Closed walks for free fermions on a graph of six sites and eight bonds

Each site has one fermion mode, and the number of particles is free. Enclose the lowest eigenvalue E₀ of
  (a) H = (−c₁†c₂ − c₁†c₃ − c₂†c₃ − c₂†c₄ − c₃†c₅ − c₄†c₅ − c₄†c₆ − c₅†c₆ + h.c.) + 2c₁†c₁ + c₂†c₂ + c₃†c₃ + c₄†c₄ + c₅†c₅ + 2c₆†c₆
  (b) H = (−2c₁†c₂ − 2c₁†c₃ − c₂†c₃ − 2c₂†c₄ − 2c₃†c₅ − c₄†c₅ − 2c₄†c₆ − 2c₅†c₆ + h.c.) + 2c₂†c₂ + 2c₃†c₃ + 2c₄†c₄ + 2c₅†c₅
  (c) H = (−c₁†c₂ − c₁†c₃ − c₂†c₃ − c₂†c₄ − c₃†c₅ − c₄†c₅ − c₄†c₆ − c₅†c₆ + h.c.) + c₁†c₁ − c₂†c₂ − c₃†c₃ − c₄†c₄ − c₅†c₅ + c₆†c₆
  (d) H = (−c₁†c₂ − c₁†c₃ − c₂†c₃ − c₂†c₄ − c₃†c₅ − c₄†c₅ − c₄†c₆ − c₅†c₆ + h.c.)

Bounds, including intermediate ones, are rounded outwards (lower ones down, upper ones up). Percentages come from the rounded numbers as printed.

(a) Let T be the one-particle matrix. Filling its negative levels gives E₀ = (tr T − S)/2, with S = tr |T|. S is bounded through the traces of powers of T, which are sums over closed walks. Here tr T = 8. Applied to each site's unit vector, T, T² and T³ give
  site 1 (and 6, in another order): (2, −1, −1, 0, 0, 0), (6, −2, −2, 1, 1, 0), (16, −7, −7, 2, 2, −2)
  site 2 (and 3, 4, 5): (−1, 1, −1, −1, 0, 0), (−2, 4, −1, −2, 2, 1), (−7, 9, −5, −9, 4, 2)
Their squared norms add up to tr T² = 2·6 + 4·4 = 28, tr T⁴ = 2·46 + 4·30 = 212 and tr T⁶ = 2·366 + 4·256 = 1756. By Hölder's inequality, √((tr T²)³/tr T⁴) ≤ S ≤ √(n tr T²) for n sites. That is √(28³/212) ≤ S ≤ √(6·28), or 10.1758 ≤ S ≤ 12.9615.

By the rows' sums of absolute values, every level has a size x between 0 and 4. Sum over the levels a polynomial that is nonnegative there, and whose only odd power is x:
  (x − 2)²(4 − x)(x + 8) = −x⁴ + 44x² − 144x + 128, so S ≤ (−212 + 44·28 + 128·6)/144 = 149/12 ≤ 12.4167
  (x² − 4x + 3)²(x² + 8x + 19) = x⁶ − 23x⁴ + 235x² − 384x + 171, so S ≤ (1756 − 23·212 + 235·28 + 171·6)/384 = 2243/192 ≤ 11.6823
  x(2x − 5)²(4 − x)(36x² + 324x + 845) = −144x⁶ + 4504x⁴ − 56325x² + 84500x, so S ≥ (144·1756 − 4504·212 + 56325·28)/84500 ≥ 10.3564
Finally, E₀ = (8 − S)/2.

Hence −1.8412 ≤ E₀ ≤ −1.1782, a gap of 13% of the upper bound's depth below the spectrum's mean (at 4). Numerically (uncertified) E₀ ≈ −1.5616, so the upper bound has 58% of the slack.

(b) Here tr T = 8. Applied to each site's unit vector, T, T² and T³ give
  site 1 (and 6): (0, −2, −2, 0, 0, 0), (8, −2, −2, 4, 4, 0), (8, −26, −26, 8, 8, −16)
  site 2 (and 3, 4, 5): (−2, 2, −1, −2, 0, 0), (−2, 13, 0, −8, 4, 4), (−26, 46, −17, −54, 8, 8)
So tr T² = 2·8 + 4·13 = 68, tr T⁴ = 2·104 + 4·269 = 1284 and tr T⁶ = 2·1800 + 4·6125 = 28100. By Hölder's inequality, √(68³/1284) ≤ S ≤ √(6·68), or 15.6487 ≤ S ≤ 20.1991.

Now x ≤ 7:
  (x − 3)²(7 − x)(x + 13) = −x⁴ + 118x² − 600x + 819, so S ≤ (−1284 + 118·68 + 819·6)/600 = 5827/300 ≤ 19.4234
  (x² − 7x + 10)²(x² + 14x + 59) = x⁶ − 68x⁴ + 2211x² − 6860x + 5900, so S ≤ (28100 − 68·1284 + 2211·68 + 5900·6)/6860 ≤ 18.4455
Finally, E₀ = (8 − S)/2.

Hence −5.2228 ≤ E₀ ≤ −3.8243, a gap of 18% of the upper bound's depth below the spectrum's mean (at 4). Numerically E₀ ≈ −5.0738, so the upper bound has 89% of the slack.

(c) Here tr T = −2. Applied to each site's unit vector, T, T² and T³ give
  site 1 (and 6): (1, −1, −1, 0, 0, 0), (3, 1, 1, 1, 1, 0), (1, −6, −6, −3, −3, −2)
  site 2 (and 3, 4, 5): (−1, −1, −1, −1, 0, 0), (1, 4, 3, 2, 2, 1), (−6, −10, −10, −9, −8, −3)
So tr T² = 2·3 + 4·4 = 22, tr T⁴ = 2·13 + 4·35 = 166 and tr T⁶ = 2·95 + 4·390 = 1750. By Hölder's inequality, √(22³/166) ≤ S ≤ √(6·22), or 8.0090 ≤ S ≤ 11.4892.

Now x ≤ 4:
  (2x − 3)²(4 − x)(x + 7) = −4x⁴ + 139x² − 363x + 252, so S ≤ (−4·166 + 139·22 + 252·6)/363 = 1302/121 ≤ 10.7604
  (x² − 5x + 5)²(x² + 10x + 30) = x⁶ − 35x⁴ + 575x² − 1250x + 750, so S ≤ (1750 − 35·166 + 575·22 + 750·6)/1250 = 10.472
  x(x − 2)²(4 − x)(x² + 8x + 18) = −x⁶ + 26x⁴ − 232x² + 288x, so S ≥ (1750 − 26·166 + 232·22)/288 = 141/16 = 8.8125
Finally, E₀ = (−2 − S)/2.

Hence −6.236 ≤ E₀ ≤ −5.4062, a gap of 19% of the upper bound's depth below the spectrum's mean (at −1). Numerically E₀ ≈ −6.1815, so the upper bound has 93% of the slack.

(d) Here tr T = 0. Applied to each site's unit vector, T, T² and T³ give
  site 1 (and 6): (0, −1, −1, 0, 0, 0), (2, 1, 1, 1, 1, 0), (−2, −4, −4, −2, −2, −2)
  site 2 (and 3, 4, 5): (−1, 0, −1, −1, 0, 0), (1, 3, 1, 0, 2, 1), (−4, −2, −6, −6, −2, −2)
So tr T² = 2·2 + 4·3 = 16, tr T⁴ = 2·8 + 4·16 = 80 and tr T⁶ = 2·48 + 4·100 = 496. By Hölder's inequality, √(16³/80) ≤ S ≤ √(6·16), or 7.1554 ≤ S ≤ 9.7980.

Now x ≤ 3:
  (2x − 3)²(3 − x)(x + 6) = −4x⁴ + 99x² − 243x + 162, so S ≤ (−4·80 + 99·16 + 162·6)/243 = 2236/243 ≤ 9.2017
  (2x² − 7x + 5)²(4x² + 28x + 59) = 16x⁶ − 272x⁴ + 2211x² − 3430x + 1475, so S ≤ (16·496 − 272·80 + 2211·16 + 1475·6)/3430 ≤ 8.8636
  x(x − 2)²(3 − x)(7x² + 49x + 100) = −7x⁶ + 131x⁴ − 1012x² + 1200x, so S ≥ (7·496 − 131·80 + 1012·16)/1200 = 574/75 ≥ 7.6533
Finally, E₀ = −S/2.

Hence −4.4318 ≤ E₀ ≤ −3.8266, a gap of 16% of the upper bound's depth below the spectrum's mean (at 0). Numerically E₀ ≈ −4.1463, so the upper bound has 53% of the slack.